When does the finite-range well 1 − √r first bind in four dimensions, ℓ = 0? Pointwise and averaged bounds

Take H = −∇² − g v(r) (ħ = 1, mass ½) in the continuum in four dimensions, with v(r) = 1 − √r for r < 1 and v = 0 beyond. Bound states with ℓ = 0 appear at g = g₁, g₂, …. Write the radial function at zero energy as f, and bound g₁ by iterating from f₀ = 1. Compare the start 1 − 2r/3, and the case of ℓ = 1.

Bounds are rounded outwards (lower ones down, upper ones up), and Temple's parameter ρ is rounded down. Errors and gaps come from the printed numbers.

Let h = Gf be the bounded solution of −h″ − 3h′/r = v f on r ≤ 1 with h′(1) = −2h(1), which joins on to the radial function 1/r² outside. G has a positive kernel and eigenvalues 1/gⱼ, so g₁ lies between the extremes of f/Gf for any positive f (Collatz–Wielandt). Put fₙ₊₁ = Gfₙ.

v f₀ = 1 − √r
f₁ = 1/20 − r²/8 + 4r^(5/2)/45
f₀/f₁ has its minimum 1/(1/20) = 20 at r = 0, and has its maximum 1/(1/72) = 72 at r = 1.
v f₁ = 1/20 − √r/20 − r²/8 + 77r^(5/2)/360 − 4r³/45
f₂ = 227/129600 − r²/160 + r^(5/2)/225 + r⁴/192 − 77r^(9/2)/10530 + 4r⁵/1575
f₁/f₂ has its minimum (1/20)/(227/129600) = 6480/227 ≈ 28.546 at r = 0, and has its maximum (1/72)/(5/13104) = 182/5 = 36.4 at r = 1. Then f₃ and f₄ are found in the same way, but not written out.

G is symmetric, so aᵢ₊ⱼ = ∫₀¹ r³ v fᵢ fⱼ dr depends only on i + j, and each aₖ/aₖ₊₁ is a Rayleigh quotient above g₁.
a₀ = 1/4 − 2/9 = 1/36 ≈ 0.02777778
a₁ = 1/80 − 1/90 − 1/48 + 77/2340 − 4/315 = 5/6552 ≈ 0.0007631258, a₀/a₁ = 182/5 = 36.4
a₂ ≈ 0.000022720605, a₁/a₂ = 1674432/49853 ≈ 33.58739
a₃ ≈ 6.8752166×10⁻⁷, a₂/a₃ ≈ 33.04711
a₄ ≈ 2.0882788×10⁻⁸, a₃/a₄ ≈ 32.92289

Temple's inequality needs a number ρ ≤ g₂. Here Tr G = ∫₀¹ r v dr/2 = 1/20 = 0.05, so g₁ ≤ a₁/a₂ ≤ 33.59 gives g₂ ≥ 1/(1/20 − 1/33.59) ≥ 49.4. With ρ = 49.4, g₁ ≥ (ρaₖ₊₁ − aₖ)/(ρaₖ₊₂ − aₖ₊₁) if the numerator is positive, and k = 0 gives about 0.00992063/0.000359272. The row for fₙ gives the extremes of fₙ₋₁/fₙ, and then Temple's lower and Rayleigh's upper bound from the unrounded moments up to a₂ₙ, each pair with its relative gap.

iterate | least ratio | greatest | gap/g₁ | Temple | Rayleigh | gap/g₁
f₁ | 20.0 | 72.0 | 158% | 27.6 | 33.59 | 18%
f₂ | 28.5 | 36.4 | 24% | 32.67 | 32.923 | 0.77%
f₃ | 31.5 | 33.59 | 6.4% | 32.869 | 32.8850 | 0.049%
f₄ | 32.52 | 33.05 | 1.6% | 32.88157 | 32.88255 | 0.0030%

A validated node count gives 32.882381 < g₁ < 32.882382, and g₂ ≈ 129.3. Measured from the middle of that interval, the last step divided the least ratio's error by 3.8 and Rayleigh's by 16. Knowing g₂ ≥ 129 would raise Temple's bound at f₂ to 32.8803, and cut its error from 0.65% to 0.0063%.

Starting instead from f₀ = 1 − 2r/3:
v f₀ = 1 − √r − 2r/3 + 2r^(3/2)/3
f₁ = 43/1260 − r²/8 + 4r^(5/2)/45 + 2r³/45 − 8r^(7/2)/231
f₀/f₁ has an interior minimum just above 27.9 at r ≈ 0.16, and has its maximum (1/3)/(31/3960) = 1320/31 ≈ 42.581 at r = 1.
v f₁ = 43/1260 − 43√r/1260 − r²/8 + 77r^(5/2)/360 − 2r³/45 − 274r^(7/2)/3465 + 8r⁴/231
f₂ = 17243/15681600 − 43r²/10080 + 43r^(5/2)/14175 + r⁴/192 − 77r^(9/2)/10530 + 2r⁵/1575 + 1096r^(11/2)/571725 − r⁶/1386
f₁/f₂ has its minimum (43/1260)/(17243/15681600) = 87120/2807 ≈ 31.037 at r = 0, and has its maximum (31/3960)/(7409/32432400) = 8190/239 ≈ 34.268 at r = 1.
a₀ = 1/4 − 2/9 − 4/15 + 8/33 + 2/27 − 8/117 = 713/77220 ≈ 0.009233359
a₁ = 10873/39382200 ≈ 0.0002760892, a₀/a₁ = 363630/10873 ≈ 33.44339
a₂ ≈ 8.364493×10⁻⁶, a₁/a₂ ≈ 33.00728
So a₁/a₂ gives g₁ ≤ 33.01, an error of 0.39% instead of 2.2%, and f₁/f₂ lies between 31.0 and 34.3, a gap of 10% instead of 24%.

For ℓ = 1, the radial function is r f, −h″ − 5h′/r = v f with h′(1) = −4h(1), and aᵢ₊ⱼ = ∫₀¹ r⁵ v fᵢ fⱼ dr. From f₀ = 1:
v f₀ = 1 − √r
f₁ = 1/40 − r²/12 + 4r^(5/2)/65
f₀/f₁ has its minimum 1/(1/40) = 40 at r = 0, and has its maximum 1/(1/312) = 312 at r = 1.
v f₁ = 1/40 − √r/40 − r²/12 + 113r^(5/2)/780 − 4r³/65
f₂ = 109/280800 − r²/480 + r^(5/2)/650 + r⁴/384 − 113r^(9/2)/29835 + 4r⁵/2925
f₁/f₂ has its minimum (1/40)/(109/280800) = 7020/109 ≈ 64.404 at r = 0, and has its maximum (1/312)/(7/254592) = 816/7 ≈ 116.57 at r = 1.
a₀ = 1/6 − 2/13 = 1/78 ≈ 0.01282051
a₁ = 1/240 − 1/260 − 1/96 + 113/6630 − 4/585 = 7/63648 ≈ 0.0001099799, a₀/a₁ = 816/7 ≈ 116.5714
a₂ = 3527/3140074080 ≈ 1.123222×10⁻⁶, a₁/a₂ = 345345/3527 ≈ 97.91466
a₃ ≈ 1.20766687×10⁻⁸, a₂/a₃ ≈ 93.00759
a₄ ≈ 1.32168502×10⁻¹⁰, a₃/a₄ ≈ 91.37327
Tr G² = 17/112320 ≈ 0.00015135 and g₁ ≤ a₁/a₂ ≤ 97.92 allow ρ = 145. Temple's quotient at f₂ is about (6.27895×10⁻⁷)/(7.08776×10⁻⁹), so the moments give 88.5 ≤ g₁ ≤ 91.38, while f₁/f₂ lies between 64.4 and 116.6. These gaps are 3.2% and 58% of the node count's g₁ ≈ 90.40.